Closed-walk bounds for the Γ-matrix Kitaev model on the triangle-decorated square-octagon lattice, K = (1, 1, 1, 1)

Eight-level systems, each with seven anticommuting Hermitian matrices Γ that square to 1, sit on the infinite square-octagon lattice with an extra site joined to both ends of every bond. Its 2D cell has ten sites (A1 to A4, B1 to B4, C1, C2), and A4(0,−1) is A4 shifted by (0,−1) cells. Each cell's 18 bonds form four symmetry classes:
class 1, K₁ = 1: A1–A2, A1–A3, A2–A4, A3–A4 (original bonds, making squares)
class 2, K₂ = 1: A1–B1, A1–B4, A2–B1, A2–B3, A3–B2, A3–B4, A4–B2, A4–B3 (making octagons)
class 3, K₃ = 1: A1–A4(0,−1), A2–A3(−1,0) (original bonds, making dimers)
class 4, K₄ = 1: A1–C1, A2–C2, A3–C2(1,0), A4–C1(0,1) (making three-site paths)
A site uses a different Γ for each of its bonds in H = Σ K ΓᵢΓⱼ. Bound the ground-state energy per site, e, without assuming a flux sector.

Bounds are rounded outwards (lower ones down, upper ones up). Gaps come from the printed bounds.

Kitaev's mapping turns H into free Majorana fermions with conserved bond signs uᵢⱼ = −uⱼᵢ = ±1. For the best signs, e = −⟨|ε|⟩/2, averaged over the eigenvalues ε of Mᵢⱼ = iKuᵢⱼ. Row sums show |ε| ≤ 6. The moments μₙ = ⟨εⁿ⟩ count closed walks, and odd loops cancel against their reverses. Let w₁, w₂, w₃, w₄, w₅ be the mean product of iu around these loops, from −1 (π flux) to 1:
w₁: A1–A2–A4–A3, one square a cell
w₂: A1–A2–A4–B2–A3–B4, four hexagons a cell
w₃: A1–A2–B3–A4–A3–B4, two hexagons a cell
w₄: A1–A3–A2(1,0)–A1(1,0)–A4(1,−1)–A2(1,−1)–A3(0,−1)–A4(0,−1), one octagon a cell
w₅: A1–B1–A2–B3–A4–B2–A3–B4, one octagon a cell
With ΣK² = 6 at A1, 2 at B1 and 2 at C1,
  μ₂ = 18/5
  μ₄ = 30 + (4/5)w₁
  μ₆ = 1506/5 + 24w₁ + (24/5)w₂ + (12/5)w₃
  μ₈ = 16426/5 + (2384/5)w₁ + 128w₂ + 64w₃ + (8/5)w₄ + (8/5)w₅

Per cell, M maps the amplitudes of six B and C sites onto only four A sites, so 1/5 of the modes are zero in every sector. Leaving those out makes μ₀ = 4/5. Cauchy–Schwarz gives e ≥ −√(μ₀μ₂)/2 ≥ −0.8486. An even polynomial that touches t = |ε| from above at 3/2 and 7/2 uses more:
  53361 + 36892t² − 2192t⁴ + 64t⁶ − 84000t = (2t − 3)²(2t − 7)²(121 + 40t + 4t²) ≥ 0.
Averaging gives 84000⟨|ε|⟩ ≤ 645084/5 − (1088/5)w₁ + (1536/5)w₂ + (768/5)w₃, which is at most 648476/5, at w₁ = −1, w₂ = 1 and w₃ = 1. So e ≥ −162119/210000 > −0.7720.

For a trial sector, take u = 1 along each bond as listed, but −1 on A2–A4, A2–B1, A1–A4(0,−1) and A3–C2(1,0), repeated in every cell. Then w₁ = −1, w₂ = 1, w₃ = 1, w₄ = −1 and w₅ = −1, and this sector has μ₄ = 146/5 and μ₆ = 1422/5. Hölder's inequality gives e ≤ −√(μ₂³/μ₄)/2 ≤ −0.6320, and polynomials under |ε| of degree 8, 12 and 60 give −0.7033, −0.7231 and −0.7461. An uncertified band sum is −0.7463.

Any even polynomial above |ε| on [0, 6] bounds e from below once every loop is given its worst flux. A linear program picks one of each degree, and Sturm's theorem checks it. The last two columns describe the uncertified optimum, and like the gap they use the loop relations.
degree | loop types | e ≥ | with loop relations | relative gap to −0.7461 | touches at t | w₁, w₂, w₃, w₄
2 | 0 | −0.8486 | −0.8486 | 14% | 2.1 | –
4 | 1 | −0.8243 | −0.8243 | 10% | 2.0, 6.0 | −1
6 | 3 | −0.7684 | −0.7684 | 3.0% | 1.3, 3.3 | 0.30, 1, 1
8 | 5 | −0.7658 | −0.7658 | 2.6% | 1.3, 3.3, 6.0 | 0.29, 1, 1, −1
10 | 15 | −0.7562 | −0.7554 | 1.2% | 1.0, 2.5, 3.4 | −1, 1, 1, 1
12 | 60 | −0.7555 | −0.7546 | 1.1% | 1.0, 2.4, 3.4, 6.0 | −1, 1, 1, 1
14 | 258 | −0.7524 | −0.7503 | 0.56% | 0.8, 2.0, 3.0, 3.5 | −0.93, 0.98, 0.98, −0.12
The 3126 loop relations at degree 14 are among the linear inequalities that follow when two loops' signs fix that of a third.

The best lower bound is the table's entry for degree 14 with loop relations, from a separate polynomial that isn't printed. So −0.7503 ≤ e ≤ −0.7461. The 0.0042 between the bounds is too wide for this energy argument to fix the sign of w₁, w₂ or w₃. Only w₁, w₂ and w₃ were tested in this way.